Quantum Max Cut on a 5-regular graph with 6 vertices and 15 edges, with weights

On 6 qubits, hᵢⱼ = (1 − SWAPᵢⱼ)/2 projects on a singlet. Bound the top eigenvalue λ of Σ w hᵢⱼ over the 15 edges:
w = 3 on 1–3, 1–4, 3–5, 4–6, 5–6
w = 2 on 1–5, 1–6, 3–4, 3–6, 4–5
w = 1 on 1–2, 2–3, 2–4, 2–5, 2–6

Bounds are rounded outwards (lower ones down, upper ones up). Percentages come from the printed bounds, and the share of λ that the matching achieves is rounded down.

Any state's score bounds λ from below. A maximum cut, {1,5,6} | {2,3,4}, misses 1–5, 1–6, 2–3, 2–4, 3–4, 5–6, and scores 19/2 as a product state. Singlets on the matching 1–2, 3–5, 4–6 leave 1/4 on the other edges, and score 7 + 23/4 = 12.75.

From above, a star of d edges has Σh ≤ (d+1)/2, so the positive parts of 2⟨h⟩ − 1 form a fractional matching. Its dual, yᵢ + yⱼ ≥ w with y = 3/2 on {1,3,4,5,6} (0 elsewhere), gives λ ≤ (30 + 7.5)/2 = 18.75.

Squares of Hermitian operators are nonnegative, and expand by h² = h and {hᵢⱼ, hᵢₖ} = (hᵢⱼ + hᵢₖ − hⱼₖ)/2. Images are under the 10 symmetries generated by (3 4)(5 6) and (1 3)(4 5).
  (2 − (h₁₂ + h₁₃ + h₁₄ + h₁₅ + h₁₆))² = 4 − (h₁₂ + h₁₃ + h₁₄ + h₁₅ + h₁₆) − 0.5(h₂₃ + h₂₄ + h₂₅ + h₂₆ + h₃₄ + h₃₅ + h₃₆ + h₄₅ + h₄₆ + h₅₆), weight 36, 5 images
  (3 − 2(h₁₂ + h₁₃ + h₂₃))² = 9 − 6(h₁₂ + h₁₃ + h₂₃), weight 1, 5 images
  (3 − 2(h₁₃ + h₁₄ + h₃₄))² = 9 − 6(h₁₃ + h₁₄ + h₃₄), weight 19, 5 images
The weighted sum is ≥ 0, with constant 5×36×4 + 5×9 + 5×19×9 = 1620. Each coefficient of −h should reach 120w:
  1–2, 2–3, 2–4, 2–5, 2–6: 36×1 + 4×36×0.5 + 2×6 = 120
  1–3, 1–4, 3–5, 4–6, 5–6: 2×36×1 + 3×36×0.5 + 6 + 2×19×6 = 360
  1–5, 1–6, 3–4, 3–6, 4–5: 2×36×1 + 3×36×0.5 + 19×6 = 240
So λ ≤ 1620/120 = 13.5.

Diagonalization certifies 13.11803 ≤ λ ≤ 13.11804. Measured from the lower end, the stars are 43% off and these squares 2.9%. At level k of a hierarchy, a semidefinite program finds the best sum of squares of degree-k polynomials in Paulis or swaps:
  Pauli level 1 (3 moments): λ ≤ 14.4215, 9.9% off
  swap level 1 (10 moments): λ ≤ 13.2940, 1.3% off
  Pauli level 2 (10 moments): λ ≤ 13.1717, 0.41% off
  swap level 2 (13 moments): λ ≤ 13.11804, <0.001% off

Uncertified ⟨h⟩ at swap level 1 (in brackets, one of several top eigenstates, symmetrized), for one edge of each symmetry class: 0.37 (0.40) on 1–2, 0.65 (0.62) on 1–3, 0.17 (0.18) on 1–5. The relaxation puts 4.104 on the 10 pairs within {1,3,4,5,6}, where a total spin ≥ 1/2 allows (5 − 1)(5 + 3)/8 = 4. That constraint alone gives 13.1632, closing 74% of the gap.

Total spin 3 scores 0. For each lower total spin S, the top eigenvalue, and its bound from swap level 1 with ⟨hS²⟩ = S(S+1)⟨h⟩ imposed:
  S = 2, irrep [5,1], dimension 6 − 1 = 5: x/2 ≈ 7.309, where x² − 27x + 181 = 0; bound 7.310
  S = 1, irrep [4,2], dimension 15 − 6 = 9: x/2 ≈ 12.118, where x² − 44x + 479 = 0; bound 12.164
  S = 0, irrep [3,3], dimension 20 − 15 = 5: x/2 ≈ 13.118, where x² − 48x + 571 = 0; bound 13.164
Only S = 0 has a bound reaching λ.

By the printed squares alone, the matching achieves 12.75/13.5 ≥ 94.4% of λ.